A Delsarte–Yudin test of the axes through the 3-element subsets of 7 objects as a ground state of 1/(r² + 1) on ℝP⁵

N = 35 undirected axes in ℝ⁶ act as classical particles. Two at an angle θ have the distance r = sin θ. The energy E sums 1/(r² + 1) over all 595 pairs, and E₀ is its minimum. The candidate is the axes through the vectors in ℝ⁷ with 3 entries 4 and 4 entries −3, normalized, in the hyperplane of zero sum.

Bounds are rounded outwards (lower ones down, upper ones up). Unlike other decimals, differences from a bound (also as percentages) use its printed value.

Each has squared length 84. Moving j of the positive entries, in C(3, j) C(4, j) ways, lowers the dot product by 49j, so the inner product of the unit vectors is 1 − (7/12)j. For axes these inner products are squared.

With t = cos²θ, a pair has f(t) = 1/(2 − t). The zonal polynomials of ℝP⁵ are P₁ = (6t − 1)/5, P₂ = (80t² − 48t + 3)/35, P₃ = (112t³ − 120t² + 30t − 1)/21, P₄ = (2304t⁴ − 3584t³ + 1680t² − 240t + 5)/165, P₅ = (5632t⁵ − 11520t⁴ + 8064t³ − 2240t² + 210t − 3)/143, … Decimals are calculated from unrounded values, and then rounded.
t | partners n | f | P₁ | P₂ | P₃ | P₄ | P₅
1/36 | 18 | 36/71 | −1/6 | 4/81 | −107/8748 | −65/24057 | 75052/8444007
25/144 | 12 | 144/263 | 1/120 | −541/6480 | 31393/559872 | −0.016311 | −0.010051
9/16 | 4 | 16/23 | 19/40 | 3/80 | −79/768 | −1447/42240 | 11163/292864
So E/N = ½ Σ n f = 3968324/429479. The candidate's structure factors S_k = 1 + Σ n P_k are S₁ = 0, S₂ = 28/27, S₃ = 12145/11664, S₄ = 396851/641520, S₅ = 1.1918, so it's a 1-design. Any configuration's S_k are sums of squares, and for h = Σ c_k P_k,
2E/N = 35c₀ − h(1) + Σ n (f − h) + Σ_(k≥1) c_k S_k.
A bound needs h ≤ f and c₁, c₂, … ≥ 0.

Interpolating f at its own 1/36, 1/36, 25/144, 25/144, 9/16, 9/16 gives Newton coefficients 36/71, 1296/5041, 0.140765, 0.0770729, 0.0536159, 0.037298, and h = 0.552275 + 0.300373 P₁ + 0.105359 P₂ + 0.0297131 P₃ + 0.00672493 P₄ + 0.000947021 P₅. It proves E₀/N ≥ 9.1671, and misses the candidate by (c₂S₂ + c₃S₃ + c₄S₄ + c₅S₅)/2 ≈ 0.073.

In an ideal 2-design, the 34 partners would have Σt = 29/6, Σt² = 19/16. Radau quadrature puts them at 0 and the root of 232t − 57, that is at 0, 0.2457, with weights 14.33, 19.67. Let h touch f nearby. The divided differences of f at 0, 1/3, 1/3 are
order 0: 1/2, 3/5, 3/5
order 1: 3/10, 9/25
order 2: 9/50
Newton's products expand as
t = 1/6 + (5/6) P₁
t(t − 1/3) = 1/144 + (2/9) P₁ + (7/16) P₂
So h = 441/800 + (29/100) P₁ + (63/800) P₂. The slack f − h = (9/50)t(t − 1/3)²/(2 − t) is nonnegative on [0, 1). Hence E₀/N ≥ (35c₀ − h(1))/2 = (35 × 441/800 − 23/25)/2, and
9.1868 ≤ E₀/N ≤ 9.2399.

These bounds differ by 0.0531, which is 36% of the 0.149 saved over random positions. Of the slack, 4.0% comes from t = 1/36, 4.9% from t = 25/144, 14.0% from t = 9/16 and 77.1% from S₂. The candidate is not a ground state: numerical descent reaches a verified E/N ≤ 9.1896, which is below the candidate's E/N by 0.0503, or 95% of the gap. So 9.1868 ≤ E₀/N ≤ 9.1896.

Lower degrees give 9.150 (degree 1, contacts at 0.142).